How low can the lattice energy of rigid-ion Sr₂TiO₄ be, over all crystal structures?

Ions are modelled as classical hard spheres with central point charges: Sr²⁺ of radius 1.2 Å, Ti⁴⁺ of radius 0.6 Å and O²⁻ of radius 1.4 Å. Two ions that don't overlap have the energy Z_i Z_j/r, with r in Å, so the unit is e²/(4πε₀ Å), about 14.4 eV. The radii only define a model, which needn't reproduce a real compound. Bound E₀, the infimum of the Ewald energy per formula unit over all periodic arrangements with the composition Sr₂TiO₄, at any density and with any cell.

Bounds are rounded outwards (lower ones down, upper ones up), and the separate crystals' energies up. Gaps come from the printed bounds, as does the final percentage saved, which is rounded up.

Onsager spreads each charge over its ion's surface. By Newton's theorem no pair energy changes, and the total with the self-energies Z²/(2R) is a nonnegative field energy. So E₀ ≥ −(8/1.2 + 16/0.6 + 16/1.4)/2 ≈ −(6.6667 + 26.6667 + 11.4286)/2 ≥ −22.39. Shells of like sign may overlap, since that only lowers their repulsion. So the cations' shells can grow by δ if the anions' shrink by δ. The best δ solves 8/(1.2 + δ)² + 16/(0.6 + δ)² = 16/(1.4 − δ)², and δ = 0.45 gives E₀ ≥ −(8/1.65 + 16/1.05 + 16/0.95)/2 ≈ −(4.8485 + 15.2381 + 16.8421)/2 ≥ −18.47.

The contact distances are Sr–Sr 2.4, Sr–Ti 1.8, Sr–O 2.6, Ti–Ti 1.2, Ti–O 2, O–O 2.8, and the radius ratios are 0.86 and 0.43. Each structure type (or its antitype) below has its free parameters tuned within a range and is shrunk until ions touch. Only the nearest shells are listed.
type | O around Sr | O around Ti | touching, to 0.5% | volume (Å³) | E, at most
K₂NiF₄ (c/a = 3.14) | 5 at 2.60–2.62, 4 at 2.85 | 6 at 2.00–2.01, 16 at 4.48–4.49 | Sr–O, Ti–O | 101 | −14.99
spinel | 6 at 2.61, 6 at 4.29 | 4 at 2.00, 12 at 4.14 | Ti–O | 127 | −14.25
The first is I4/mmm with a = 4.012 and c/a = 3.135, Sr at (0, 0, 0.366), Ti at (0, 0, 0), O at (0, 1/2, 0) and (0, 0, 0.159). Separate crystals, 2 SrO (CsCl type, −2.71 each) + TiO₂ (rutile type, −9.53), give −14.95.
The K₂NiF₄ type lies 3.48 above the better smearing bound. No shells overlap in it, so all of that is field energy.

More generally, replace each pair energy by a smooth h_ij(r) that is no larger beyond contact. If the matrix of Fourier transforms ĥ_ij(k) is positive semidefinite, the sum of h over all pairs and self-pairs is a sum of squares over k, so E₀ ≥ −[2h_SrSr(0) + h_TiTi(0) + 4h_OO(0)]/2. A semidefinite program takes h_ij as a Gaussian-smoothed pair energy plus a polynomial in r² times a Gaussian, and interval arithmetic verifies it. Its dual is the relaxed optimum, a set of neighbour shells (uncertified, and counted only above 0.02 neighbours) that no crystal need have. Gaps are relative to the best lattice energy found.
method | O touching Sr | O touching Ti | h_SrSr(0), h_TiTi(0), h_OO(0) | lower bound | gap | seconds (per Gaussian width)
ionic radii | – | – | 3.333, 26.667, 2.857 | −22.39 | 49% | –
shifted radii | – | – | 2.424, 15.238, 4.211 | −18.47 | 23% | –
degree 3 | 4.87 | 12.6 | 2.201, 12.318, 4.207 | −16.78 | 12% | 1.7
degree 7 | 4.1 | 10.4 | 1.999, 11.548, 4.180 | −16.14 | 7.7% | 2.7
degree 15 | 4.28 | 10.1 | 2.004, 11.560, 4.147 | −16.08 | 7.3% | 4.0
degree 23 | 4.28 | 10.1 | 2.003, 11.551, 4.149 | −16.08 | 7.3% | 6.2
So −16.08 ≤ E₀ ≤ −14.99.

nearest shells | relaxed optimum | K₂NiF₄ type
Sr around Sr | 1.14 at 4.24, 13 at 7.53 | 1 at 3.37, 4 at 4.01
Ti around Sr | 4.29 at 3.62, 8.71 at 5.71 | 4 at 3.30, 1 at 4.60
O around Sr | 4.28 at 2.60, 4.87 at 4.16 | 5 at 2.60–2.62, 4 at 2.85
Ti around Ti | 9.87 at 3.01, 1.35 at 3.85 | 4 at 4.01, 4 at 5.67
O around Ti | 10.1 at 2.00, 14.7 at 3.50 | 6 at 2.00–2.01, 16 at 4.48–4.49
O around O | 11.8 at 2.80, 10.8 at 4.24 | 6 at 2.83–2.84, 2 at 3.65
Without the hard cores between like charges, the bound falls to −16.51, and the optimum has O–O pairs at 2.50.

So forming Sr₂TiO₄ from the separate crystals above can save at most 7.6% of their lattice energy.